Cutting dibenzo[g,p]chrysene into fragments: lower bounds in the Hubbard model

The molecule is C₂₆H₁₆, with the SMILES c1ccc2c(c1)c1ccccc1c1c3ccccc3c3ccccc3c21. Its 26 carbons, numbered in that order, have one π orbital each, and the 31 bonds are 1–2–3–4–5–6, 7–8–…–26, 1–6, 4–26, 5–7, 7–12, 13–26, 14–19 and 20–25. The Hamiltonian is H = −t Σ hᵢⱼ + U Σ nᵢ↑nᵢ↓, where hᵢⱼ = Σσ (c†ᵢσ cⱼσ + h.c.) hops along a bond. Here t = 1 and U = 2, so energies are in units of t.

We bound E₀, the lowest energy of this finite lattice model with 26 π electrons, using interacting pieces of at most six atoms.

Bounds are rounded outwards (lower ones down, upper ones up), unless marked “about”. Gaps and percentages come from the printed numbers.

From above, the best determinant found gives −23.795 and a matrix-product state of bond dimension 300 gives E₀ ≤ −25.408, with a hopping energy of −35.1. For a lower bound, put xᵢ = nᵢ − 1 and qᵢ = xᵢ²/2. Since Σxᵢ = 0, the on-site terms equal 2Σqᵢ. If H is cut into pieces, E₀ is at least the sum of their lowest eigenvalues, each taken over all electron numbers N and spins S (Anderson's bound).

Start with the hexagons. Each term is shared equally among those of the six pieces that contain it. Like pieces share a row.

piece | how many | N, S | energy ≥
−(h₁₂ + h₁₆ + h₂₃ + h₃₄ + h₅₆) − (1/2)h₄₅ + 2(q₁ + q₂ + q₃ + q₆) + q₄ + q₅ | 4 | 6, 0 | −5.22031
−(1/2)(h₄₅ + h₇,₁₂ + h₁₃,₂₆) − (h₄,₂₆ + h₅₇ + h₁₂,₁₃) + q₄ + q₅ + q₇ + q₁₂ + q₁₃ + q₂₆ | 2 | 6, 0 | −5.11422

So E₀ ≥ −4×5.22031 − 2×5.11422 = −31.10968. The pieces' ground states disagree: ⟨h₄₅⟩ is 0.62 in {4, 5, 7, 12, 13, 26} but 0.97 in {1, 2, 3, 4, 5, 6} (the symmetry-averaged trial state has 1.08). Moving a little of a term to the piece where it contributes the higher energy raises the sum.

The next table tunes the shares, then adds a free-electron piece that spans the whole graph (its minimum is −Σ|one-electron levels|), and then lets overlapping pieces trade terms Sᵢ·Sⱼ, xᵢxⱼ and longer hops that cancel in the sum.

pieces | how many | atoms in each | equal | tuned | free piece | trades | gap/hopping energy | seconds
bonds | 31 | 2 | −50.39 | −50.35 | −33.73 | −33.73 | 24% | 2.0
stars (an atom and its neighbours) | 26 | 3–4 | −31.11 | −28.90 | −28.72 | −28.71 | 9.4% | 3.3
connected triples | 46 | 3 | −34.43 | −32.77 | −29.81 | −29.72 | 12% | 4.4
hexagons | 6 | 6 | −31.11 | −30.98 | −28.22 | −28.08 | 7.6% | 6.8
connected sets of four | 82 | 4 | −35.03 | −28.64 | −28.42 | −27.35 | 5.5% | 28
bonds with all their neighbours | 31 | 4–6 | −31.35 | −28.48 | −28.24 | −26.57 | 3.3% | 47

For the bonds with all their neighbours, the three steps remove 48%, 4% and 28% of the equal shares' gap. The connected sets of four end above the hexagons, although the latter have up to six atoms. Without the free piece, the tuned bonds do worse than simply dropping U, which gives about −36.80.

Here is a whole certificate on the hexagons, with the shares from the column “trades” rounded. Copies are images under the symmetries of H. A piece's slack is its mean in the symmetry-averaged trial state less its bound.

piece | copies | N, S | energy ≥ | slack
−(h₁₂ + h₁₆ + h₂₃) − 0.1(h₁₄ + h₂₅) − 0.6(h₃₄ + h₅₆) − 0.2h₄₅ + 2(q₁ + q₂ + q₃ + q₆) + 1.7q₄ + 1.5q₅ + 0.2x₄x₅ − 0.1S₄·S₅ | 4 | 6, 0 | −3.500 | 0.264
−0.1(h₄₅ + h₄,₁₂ + h₇,₁₂) − 0.2(h₄,₂₆ + h₅₇ + h₁₂,₁₃ + h₁₃,₂₆) + 0.3(q₄ + q₁₂) + 0.5(q₅ + q₇) + q₁₃ + q₂₆ − 0.2(x₄x₅ + x₇x₁₂) + 0.1(S₄·S₅ + S₇·S₁₂) | 2 | 6, 0 | −0.704 | 0.470
0.1(h₁₄ + h₂₅ + h₄,₁₂ + h₇,₁₀ + h₉,₁₂ + h₁₄,₁₇ + h₁₄,₂₅ + h₁₆,₁₉ + h₂₀,₂₃ + h₂₂,₂₅) − 0.4(h₃₄ + h₅₆ + h₇₈ + h₁₁,₁₂ + h₁₄,₁₅ + h₁₈,₁₉ + h₂₀,₂₁ + h₂₄,₂₅) − 0.7(h₄₅ + h₇,₁₂ + h₁₄,₁₉ + h₂₀,₂₅) − 0.8(h₄,₂₆ + h₅₇ + h₁₂,₁₃ + h₁₃,₁₄ + h₁₉,₂₀ + h₂₅,₂₆) − 0.6h₁₃,₂₆ | 1 | free | −12.837 | 0.841

So E₀ ≥ −4×3.500 − 2×0.704 − 12.837 = −28.245. The slacks of all copies add up to 2.837, which is this certificate's gap, and 37% of that lies in the piece on {1, 2, 3, 4, 5, 6} and its images. The best entry in the table of all the cuts gives −26.57 ≤ E₀ ≤ −25.408.